Three bosons on a ring with two barriers

Three bosons (ħ = m = 1) move in the continuum on a ring of circumference 6, with −3 ≤ x ≤ 3, in the potential v(x) = χ[−1.75, −1.25] + χ[1.25, 1.75], where χ is 1 on its interval and 0 elsewhere. They have the softened dipolar repulsion w(r) = 2/(r² + 0.5625)^(3/2) along the chord r = (6/π)|sin(πΔx/6)|. E is the lowest level without flux. What does a flux Φ of half a quantum do?

Bounds, including those on w and one-particle levels, are rounded outwards (lower ones down, upper ones up). Tabulated gaps come from the printed numbers.

The lowest one-particle levels are:
Φ | orbital | free wavenumber | energy to first order in v | certified at least
0 | 1 | 0 | 0 + 0.167 | 0.140
0 | 2, 3 | ±(1/3)π | 0.548 + 0.167 ± 0.159 | 0.555, 0.848
0 | 4, 5 | ±(2/3)π | 2.193 + 0.167 ± 0.138 | 2.221, 2.503
½ | 1, 2 | ±(1/6)π | 0.137 + 0.167 ± 0 | 0.271, 0.271
Dropping w gives E ≥ 3 × 0.140 = 0.420, and w ≥ w(6/π) ≥ 0.231 for each of three pairs raises that to 1.113.

A preliminary trial state gives E ≤ 2.86. Bazley's inequality w ≥ P[P(w + c)⁻¹P]⁻¹P − c holds for any projection P and shift c > 0. If P keeps the orbital products with energy under the cutoff 2.86 + 3c, all others stay at or above 2.86, and a finite matrix gives the bound. Projected singly, the pairs in the orbitals (1,1,1), even or odd under exchange, would trade means for harmonic means:
pair | number | ⟨w⟩ | 1/⟨1/(w + 0.7)⟩ − 0.7
(1,1) even | 3 | 1.263 | 0.702
First order is about 0.420 + 3 × 1.263 ≈ 4.209. The cutoff 4.96 keeps 24 states and gives 2.829. The best trial state's main configurations in the first eight orbitals have these uncertified weights.
orbitals | energy | in that matrix's lowest state | in the best trial state
(1,1,1) | 3 × 0.140 = 0.420 | 0.7029 | 0.6735
(1,2,2) | 0.140 + 2 × 0.555 = 1.250 | 0.1361 | 0.1377
(1,3,3) | 0.140 + 2 × 0.848 = 1.836 | 0.0899 | 0.0954
(2,3,4) | 0.555 + 0.848 + 2.221 = 3.624 | 0.0351 | 0.0402
(2,2,5) | 2 × 0.555 + 2.503 = 3.613 | 0.0187 | 0.0247
(3,3,5) | 2 × 0.848 + 2.503 = 4.199 | 0.0073 | 0.0097
(1,4,4) | 0.140 + 2 × 2.221 = 4.582 | 0.0082 | 0.0094
all others | – | 0.0018 | 0.0094

Rayleigh–Ritz gives upper bounds, and gaps are relative to w's effect, 2.43.
c | cutoff | states | lower | upper | gap | time
0.7 | 4.96 | 24 | 2.829 | 2.896 | 2.8% | 20 ms
2 | 8.86 | 59 | 2.8489 | 2.8533 | 0.18% | 30 ms
5 | 17.86 | 158 | 2.85135 | 2.85170 | 0.014% | 40 ms
10 | 32.86 | 388 | 2.851534 | 2.851585 | 0.0021% | 80 ms
20 | 62.86 | 972 | 2.851539 | 2.851582 | 0.0018% | 0.43 s
So 2.851539 ≤ E ≤ 2.851582. Even without w, the enclosures of the orbital energies would leave a gap of 3.8×10⁻⁵. The trial state has ⟨Σw⟩ ≈ 1.86 and largest natural occupations 2.278, 0.365, 0.251, 0.059.

The same method encloses the other state.
state | bound without w | main orbitals and weight | lower | upper | minus E
lowest level at Φ = ½ | 0.813 | degenerate | 3.250518 | 3.250558 | [0.398936, 0.399019]
The flux raises the ground state by between 0.398936 and 0.399019.

Other repulsions give:
w | ground state at Φ = 0 | at Φ = ½ | shift
0.2/(r² + 0.5625)^(3/2) | [0.76680, 0.76685] | [1.14657, 1.14662] | [0.37972, 0.37982]
0.5/(r² + 0.5625)^(3/2) | [1.20403, 1.20408] | [1.58427, 1.58431] | [0.38019, 0.38028]
1/(r² + 0.5625)^(3/2) | [1.82564, 1.82569] | [2.21404, 2.21409] | [0.38835, 0.38845]
3/(r² + 0.5625)^(3/2) | [3.71774, 3.71780] | [4.12094, 4.12099] | [0.40314, 0.40325]